Classical spins with Dzyaloshinskii–Moriya and single-ion terms on the simple cubic lattice, with J₁, D₁, J₂ and A

The infinite simple cubic lattice consists of the integer points (x, y, z), with metric R² = x² + y² + z². Each site has a classical unit vector S in three dimensions, and each pair of class 1 has the energy J₁ S·S′ + D₁ n·(S×S′) and each pair of class 2 has the energy J₂ S·S′. For the separation (x, y, z) from S to S′, n is the shortest integer vector along it. Each site adds A S_z².

class | R² | example | pairs per site
1 | 1 | (0,0,0) to (1,0,0) | 3
2 | 2 | (0,0,0) to (1,1,0) | 6

Bound the ground-state energy per site, E₀, for (J₁, D₁, J₂, A) = (5, 6, 2, 2), (−4, −5, 2, 2), (−3, 2, 1, 3) and (6, 3, −1, 1).

Decimal bounds are rounded outwards (lower ones down, upper ones up). Gaps come from the printed bounds.

The Luttinger–Tisza method relaxes |S| = 1 on every site to ⟨|S|²⟩ = 1 on average. The energy is then a quadratic form in Fourier modes, so E₀ ≥ min λ(k), where λ is the lowest eigenvalue of Λ = ½ Σ M e^(ik·r), summed over the separations r, with M the matrix of a bond S·MS′ (and twice the single-ion matrix at r = 0). Here k·r = ux + vy + wz. The nonzero upper entries are
Λ(x,x) = Λ(y,y) = J₁(cos u + cos v + cos w) + 2J₂(cos u cos v + cos u cos w + cos v cos w)
Λ(x,y) = D₁ i sin w
Λ(x,z) = −D₁ i sin v
Λ(y,z) = D₁ i sin u
Λ(z,z) = J₁(cos u + cos v + cos w) + 2J₂(cos u cos v + cos u cos w + cos v cos w) + A

Symmetric points of the zone, with some exact eigenvalues, are:
k₁ = (0°, 0°, 0°): 3J₁ + 6J₂ (×2), 3J₁ + 6J₂ + A
k₂ = (180°, 0°, 0°): J₁ − 2J₂ (×2), J₁ − 2J₂ + A
k₃ = (0°, 0°, 180°): J₁ − 2J₂ (×2), J₁ − 2J₂ + A
k₄ = (180°, 180°, 0°): −J₁ − 2J₂ (×2), A − J₁ − 2J₂
k₅ = (180°, 0°, 180°): −J₁ − 2J₂ (×2), A − J₁ − 2J₂
k₆ = (180°, 180°, 180°): 6J₂ − 3J₁ (×2), 6J₂ + A − 3J₁

For (5, 6, 2, 2), the largest singular value of M is √61 in class 1 and 2 in class 2, and the single-ion term is at least 0, so term by term E₀ ≥ −3·√61 − 6·2 ≥ −35.44.
In floating point, λ = 27, 1, 1, −9, −9, −3 at the symmetric points. The least found is −13.1869, at k = (180°, 109.7°, 85.8°). A grid of N steps along each reciprocal period misses at most B(2π/N)²/8, where B sums bounds on Λ's second derivatives in those phases. With B = 57, the grids N = 8, 64, 8192 (refined only where needed, in interval arithmetic) have the least λ = −13.1232, −13.1858, −13.1869, and so prove E₀ ≥ −17.6, −13.255, −13.1870, in 7 s.
Coplanar spins, optimized in the 7-site cell with periods (1,0,1), (−1,1,1), (1,2,−2) (directions not listed), have energies per site, coupling by coupling, of (−6.72855, −8.61480, 1.80177, 0.42392) and E ≤ −13.1176. So −13.1870 ≤ E₀ ≤ −13.1176. Relative to the size of the upper bound, the gaps were 170% (terms) and 0.53% (Luttinger–Tisza).

For (−4, −5, 2, 2), the largest singular value of M is √41 in class 1 and 2 in class 2, and the single-ion term is at least 0, so term by term E₀ ≥ −3·√41 − 6·2 ≥ −31.21.
Here λ = 0, −8, −8, 0, 0, 24 at the symmetric points. The least found is −10.7244, at k = (123.7°, 0°, 61.5°). With B = 51, the grids N = 8, 64, 8192 have the least λ = −10.6498, −10.7243, −10.7244, and so prove E₀ ≥ −14.6, −10.786, −10.7245, in 6 s. The eigenvector there is elliptical, with axis ratio 0.95.
Coplanar spins, optimized in the 6-site cell with periods (1,0,0), (0,1,2), (0,2,−2) (directions not listed), have energies (−4, −6.04519, −1.00166, 0.33568) and E ≤ −10.7111. So −10.7245 ≤ E₀ ≤ −10.7111. The gaps were 191% (terms) and 0.13% (Luttinger–Tisza).

For (−3, 2, 1, 3), the largest singular value of M is √13 in class 1 and 1 in class 2, and the single-ion term is at least 0, so term by term E₀ ≥ −3·√13 − 6·1 ≥ −16.82.
Here λ = −3, −5, −5, 1, 1, 15 at the symmetric points. The least found is −6.2361, at k = (0°, 0°, 116.6°). With B = 27, the grids N = 8, 64, 8192 have the least λ = −6.1213, −6.2352, −6.23607, and so prove E₀ ≥ −8.3, −6.268, −6.2361, in 0.5 s.
Coplanar spins with periods (1,0,0), (0,1,0), (0,0,3), pointing along [933,−1769,0] at (0,0,0); [−1999,76,0] at (0,0,1); [1065,1693,0] at (0,0,2), have energies (−4.5000, −1.7321, 0.00000006, 0) and E ≤ −6.2320. Coplanar spins at azimuth k·r on the site at r, with k = (0°, 0°, −116.6°), all at polar angle 90° (as whenever none is given), turning right-handedly about (0,0,1) and averaged over a common phase, have energies (−4.6567, −1.7883, 0.2090, 0) and E ≤ −6.2360. So −6.2361 ≤ E₀ ≤ −6.2360. The gaps were 170% (terms) and 0.0016% (Luttinger–Tisza, all from the grid and rounding).

For (6, 3, −1, 1), the largest singular value of M is √45 in class 1 and 1 in class 2, and the single-ion term is at least 0, so term by term E₀ ≥ −3·√45 − 6·1 ≥ −26.13.
Here λ = 12, 8, 8, −4, −4, −24 at the symmetric points. The least found is −24.4403, at k = (180°, 180°, 163.3°). With B = 39, the grids N = 8, 64, 8192 have the least λ = −24, −24.4403, −24.4403, and so prove E₀ ≥ −27.1, −24.488, −24.4404, in 0.1 s.
Collinear spins with periods (1,1,0), (1,0,1), (0,1,1), pointing along [−1,0,0] at (0,0,0); [1,0,0] at (1,0,0), have energies (−18, 0, −6, 0) and E = −24. Coplanar spins with k = (180°, 180°, −163.3°), turning right-handedly about (0,0,1) and averaged over a common phase, have energies (−17.7469, −0.8621, −5.8313, 0) and E ≤ −24.4403. So −24.4404 ≤ E₀ ≤ −24.4403. The gaps were 6.9% (terms) and 0.00041% (Luttinger–Tisza, all from the grid and rounding).